Bose–Hubbard model on the chain with third neighbours at filling 1/4

Each site of the infinite chain with third neighbours (short bonds join i to i + 1, and long bonds i to i + 3) holds any number of bosons, n = b†b. A site has 2 short bonds and 2 long bonds.
H = −Σ_short K_ij − ¼ Σ_long K_ij + Σ u_i, with K_ij = b_i†b_j + h.c. and u = 5n(n − 1).
Bound e, the lowest energy per site at mean density ⟨n⟩ = 1/4.

Bounds and percentage ranges are rounded outwards (lower ends down, upper ends up). Gaps and other percentages come from the printed numbers.

Anderson's bound writes H as a sum of overlapping cluster Hamiltonians h, each at least its lowest level. A chemical potential handles the density: replacing u by v = u + 2.5n shifts e by 0.625. Each h conserves N = Σ n, so small N can be diagonalized (levels at or near the minimum are rounded down, to certified floors). For the tail of large N, h is bounded by a sum of one-site floors, since ±K_ij ≤ n_i + n_j.
A short bond has h = −K₁₂ + 0.4(v₁ + v₂). On |1, 1⟩, |2, 0⟩ (symmetrized) it is [2, −2; −2, 6]. For N = 0…2 the lowest levels are 0, −0.00001, 1.1716. For whole n the floor is 2n² − 2n ≥ 0 on each end, so h ≥ 0 for all N.
A long bond has 1/4 times the h of a short bond.
So e ≥ −0.625 − 0.00001 − 0.00001 ≥ −0.6251.

For the star of bonds around a site, let h be 0.5u + 1.07n at the centre, plus the mean of 0.28u + 0.77n − K over its 2 short neighbours, plus the mean of 0.22u + 0.08n − 0.25K over its 2 long neighbours. For N = 0…5 the lowest levels are 0, −0.11891, −0.1182, −0.0481, 0.2163, 0.9205. For whole n the floor is 2.5n² − 2.68n ≥ n − 1.18 on the centre, 0.7n² − 0.815n ≥ n − 1.115 on each of 2 tips and 0.55n² − 0.635n ≥ n − 1.085 on each of 2 tips, so h ≥ N − 5.58, which is at least 0.42 from N = 6 on. The stars add up to H with u replaced by u + 1.92n, so e ≥ −0.48 − 0.11891 ≥ −0.5990.

Trial states bound e from above. The best Gutzwiller product of one-site states that was found has probabilities P(0), P(1), … ≈ 0.754, 0.243, 0.003, <0.001, … with |⟨b⟩| = 0.47. From its unrounded amplitudes, on-site energy 0.0358 and hopping −0.5514 give e ≤ −0.5156. Products of clusters of 2 sites, holding 1/2 of the short bonds, give −0.5255. Matrix-product states of bond dimension 2, 4, 8 and 12 give −0.5506, −0.5540, −0.5547 and −0.5548.

In the table, a cluster's bonds first have equal weights within a class, each with its share of its ends. Then each u, n and bond gets its own weight. The chemical potential is optimized for every entry. Sectors up to the listed N are certified one by one, on symmetric states, which hold the lowest level by Perron–Frobenius. Two 4-rings on one bond include any other bond among their sites. A double star is a bond and every bond that touches it. 'With all neighbours' adds every adjacent site, and all bonds among them. A ball of radius 2 has the sites within two steps of one, and their bonds. An asterisk means that the tail's floor is reached, so a higher N could do better. Gaps from the reweighted bounds to −0.5548 are relative to T = 0.573, the size of the hopping energy in the matrix-product state.
clusters | sites | N ≤ | states in the largest sector | e ≥ (equal) | e ≥ (reweighted) | gap | seconds
bonds | 2, 2 | 24 | 13 | −0.6251 | −0.6251 | 12% | 0.1
4-rings | 4, 4 | 5 | 28 | −0.6251 | −0.6251 | 12% | 0.07
4 consecutive sites | 4 | 5 | 28 | −0.6251 | −0.6251 | 12% | 0.04
stars | 5 | 6 | 80 | −0.6152 | −0.5988 | 7.7% | 0.08
5 consecutive sites | 5 | 6 | 110 | −0.5891 | −0.5885 | 5.9% | 0.08
two 4-rings on one bond | 6, 6 | 7 | 792 | −0.5852 | −0.5774 | 3.9% | 0.7
6 consecutive sites | 6 | 7 | 396 | −0.5781 | −0.5773 | 3.9% | 0.2
7 consecutive sites | 7 | 7 | 868 | −0.5766 | −0.5743 | 3.4% | 0.4
double stars | 8, 8 | 10 | 3806 | −0.5928 | −0.5778 | 4.0% | 2
8 consecutive sites | 8 | 10 | 9752 | −0.5784 | −0.5741 | 3.4% | 2
bonds with all neighbours | 8, 8 | 10 | 9752 | −0.5783 | −0.5741 | 3.4% | 5
9 consecutive sites | 9 | 11 | 37854 | −0.5706 | −0.5676 | 2.2% | 9
10 consecutive sites | 10 | 12 | 147070 | −0.5679 | −0.5646 | 1.7% | 63
balls of radius 2 | 11 | 11 | 176484 | −0.6040* | −0.5663* | 2.0% | 70

Once averaged over the lattice's symmetries, a state has the same ⟨n⟩, ⟨u⟩ and ⟨K⟩ throughout each class, and reweighting exploits that. The optimum of the equally weighted 10 consecutive sites has these uncertified averages:
part | averages | its best share of the class's u or K
α: 2 sites of degree 2 | ⟨n⟩ = 0.26, ⟨u⟩ = 0.012 | 0.05
β: 2 sites of degree 3 | ⟨n⟩ = 0.27, ⟨u⟩ = 0.014 | 0.12
γ: 2 sites of degree 4 | ⟨n⟩ = 0.24, ⟨u⟩ = 0.017 | 0.30
δ: 2 sites of degree 3 | ⟨n⟩ = 0.25, ⟨u⟩ = 0.016 | 0.18
ε: 2 sites of degree 4 | ⟨n⟩ = 0.23, ⟨u⟩ = 0.017 | 0.35
2 short bonds α–β | ⟨K⟩ = 0.52 | 0.07
2 long bonds α–γ | ⟨K⟩ = 0.45 | 0.21
2 short bonds β–δ | ⟨K⟩ = 0.50 | 0.15
2 long bonds β–ε | ⟨K⟩ = 0.43 | 0.29
2 short bonds δ–γ | ⟨K⟩ = 0.46 | 0.25
2 long bonds δ–ε | ⟨K⟩ = 0.41 | 0.31
2 short bonds γ–ε | ⟨K⟩ = 0.45 | 0.34
1 long bond γ–γ | ⟨K⟩ = 0.40 | 0.19
1 short bond ε–ε | ⟨K⟩ = 0.44 | 0.19
After reweighting, ⟨u⟩ = 0.017 on sites, ⟨K⟩ = 0.47 on short bonds and ⟨K⟩ = 0.43 on long bonds. Leaving the weights of n, of u or of the bonds unoptimized gives −0.5666, −0.5659 or −0.5672. With all weights free, also making equivalent sites agree on every P(n) up to n = 4 adds nothing visible. At the reweighted optimum (−0.5646) the 10-site cluster has N = 2 and 3 with weights 0.50 and 0.50, and P(n) ≈ 0.752, 0.246, 0.002, <0.001, … on a site of degree 4, against 0.752, 0.246, 0.002, <0.001, … in the matrix-product state. Thus −0.5646 ≤ e ≤ −0.5548, and the Gutzwiller bound is too high by 6.8% to 8.6% of T.

With the hopping scaled by s, using reweighted 8 consecutive sites:
s | e ≥ | Gutzwiller e ≤ | its largest |⟨b⟩|
1/4 | −0.1400 | −0.1206 | 0.45
1/2 | −0.2826 | −0.2475 | 0.46
3/4 | −0.4275 | −0.3795 | 0.46
5/4 | −0.7221 | −0.6550 | 0.47
3/2 | −0.8713 | −0.7969 | 0.48
2 | −1.1722 | −1.0866 | 0.48
As e is concave in s, the true hopping energy at s = 1 is at least (−1.1722 + 0.5548)/1 = −0.6174 and at most (−0.5548 + 0.14)/0.75 < −0.5530.